The transverse-field Ising model on a 12-site fragment of the kagome lattice, at Γ = 1

With Pauli matrices on 12 sites, H = C − Γ Σ Xᵢ and C = Σ J ZᵢZⱼ over 16 bonds:
J = −1 on 1–2, 1–3, 2–3, 3–6, 3–7, 4–8, 4–9, 5–6, 5–10, 6–7, 6–10, 7–8, 7–11, 8–9, 8–11, 11–12
Bound the lowest energy E₀.

Bounds are rounded outwards (lower ones down, upper ones up), and the values g(b) are rounded down before they are summed. Errors come from the printed bounds.

C is least, −16, in 2 configurations, such as all up. So −16 − 12×1 = −28 ≤ E₀ ≤ −16. Give each site half of its bonds' energy, of size at most ½Σ|J|. Xᵢ anticommutes with that, so E₀ ≥ −√(1² + 0.5²) − 6×√(1² + 1²) − √(1² + 1.5²) − 4×√(1² + 2²) ≥ −20.351.

No off-diagonal element is positive, so E₀ ≥ min Hψ/ψ over configurations, for any ψ > 0 (Barta). Take ψ = r^(C/2) with r = 0.633. If flipping site i raises C by 2bᵢ, then Hψ/ψ = Σ g(bᵢ) with g(b) = −b/2 − 0.633ᵇ, which is at least −2.161 at b = 4, −1.754 at 3, −1.401 at 2, −1.133 at 1, −1 at 0, −1.08 at −1, −1.496 at −2, −2.443 at −3, −4.229 at −4. The worst configuration at each value of C:
C | configurations | down spins of the worst | Hψ/ψ
−16 | 2 | {} | 4g(4) + g(3) + 6g(2) + g(1) ≥ −19.937
−14 | 2 | {1…11} | 4g(4) + 6g(2) + g(1) + g(−1) ≥ −19.263
−12 | 30 | {1} | 3g(4) + g(3) + 5g(2) + g(1) + g(0) + g(−2) ≥ −18.871
−10 | 30 | {11} | 2g(4) + 8g(2) + g(−1) + g(−3) ≥ −19.053
−8 | 180 | {8} | 2g(4) + 5g(2) + 2g(1) + 2g(0) + g(−4) ≥ −19.822
−6 | 180 | {1…7,9,10,11} | 2g(4) + 5g(2) + 2g(0) + 2g(−1) + g(−4) ≥ −19.716
−4 | 540 | {3,5} | g(4) + g(3) + 3g(2) + g(1) + 4g(0) + g(−2) + g(−4) ≥ −18.976
−2 | 540 | {3,11} | 6g(2) + 3g(0) + g(−1) + g(−3) + g(−4) ≥ −19.158
0 | 810 | {3,8} | 3g(2) + 2g(1) + 5g(0) + 2g(−4) ≥ −19.927
2 | 810 | {1…5,7,9,10,11} | 3g(2) + 5g(0) + 2g(−1) + 2g(−4) ≥ −19.821
4 | 486 | {3,5,8} | 2g(1) + 7g(0) + g(−2) + 2g(−4) ≥ −19.22
6 | 486 | {1,2,4,6,7,9,11} | 7g(0) + 2g(−1) + g(−2) + 2g(−4) ≥ −19.114
So Barta's bound is E₀ ≥ −19.937.

The eigenvector certifies −18.64406 ≤ E₀ ≤ −18.64405. It has mean X ≈ 0.44, and weight ≈ 0.50 on the 2 minima of C. Optimized Barta and Rayleigh bounds, with sizes counted after symmetry, and errors from that upper end relative to the 2.64405 that it gains below −16:
  log ψ ∝ C (1 parameter): −19.932 (49%) and −17.932 (27%)
  a weight per bond (10 parameters, 0.1 s): −19.333 (26%) and −18.143 (19%)
  + ZᵢZⱼ at distance 2 (18 parameters, 0.2 s): −19.049 (15%) and −18.508 (5.1%)
  + all ZᵢZⱼ (26 parameters, 0.2 s): −18.899 (9.6%) and −18.570 (2.8%)
  + any function of each bᵢ (33 parameters, 0.2 s): −18.789 (5.5%) and −18.615 (1.1%)
Minimizing ⟨H⟩ subject only to ⟨O†O⟩ ≥ 0 needs no enumeration. It gives −19.008 (14%; 85 moments) with O spanned by 1 and single Paulis, −19.008 (14%; 182 moments) with bond ZZ too and −18.668 (0.91%; 983 moments, 0.8 s) with all bond strings.

The two simple lower bounds at other fields, each retuned:
Γ | anticommutation ≥ | r | Barta ≥ | E₀ ≤
0.25 | −16.33 | 0.43 | −16.44 | −16.16
3 | −39.80 | 0.8364 | −38.74 | −37.58
10 | −121.22 | 0.9497 | −120.74 | −120.41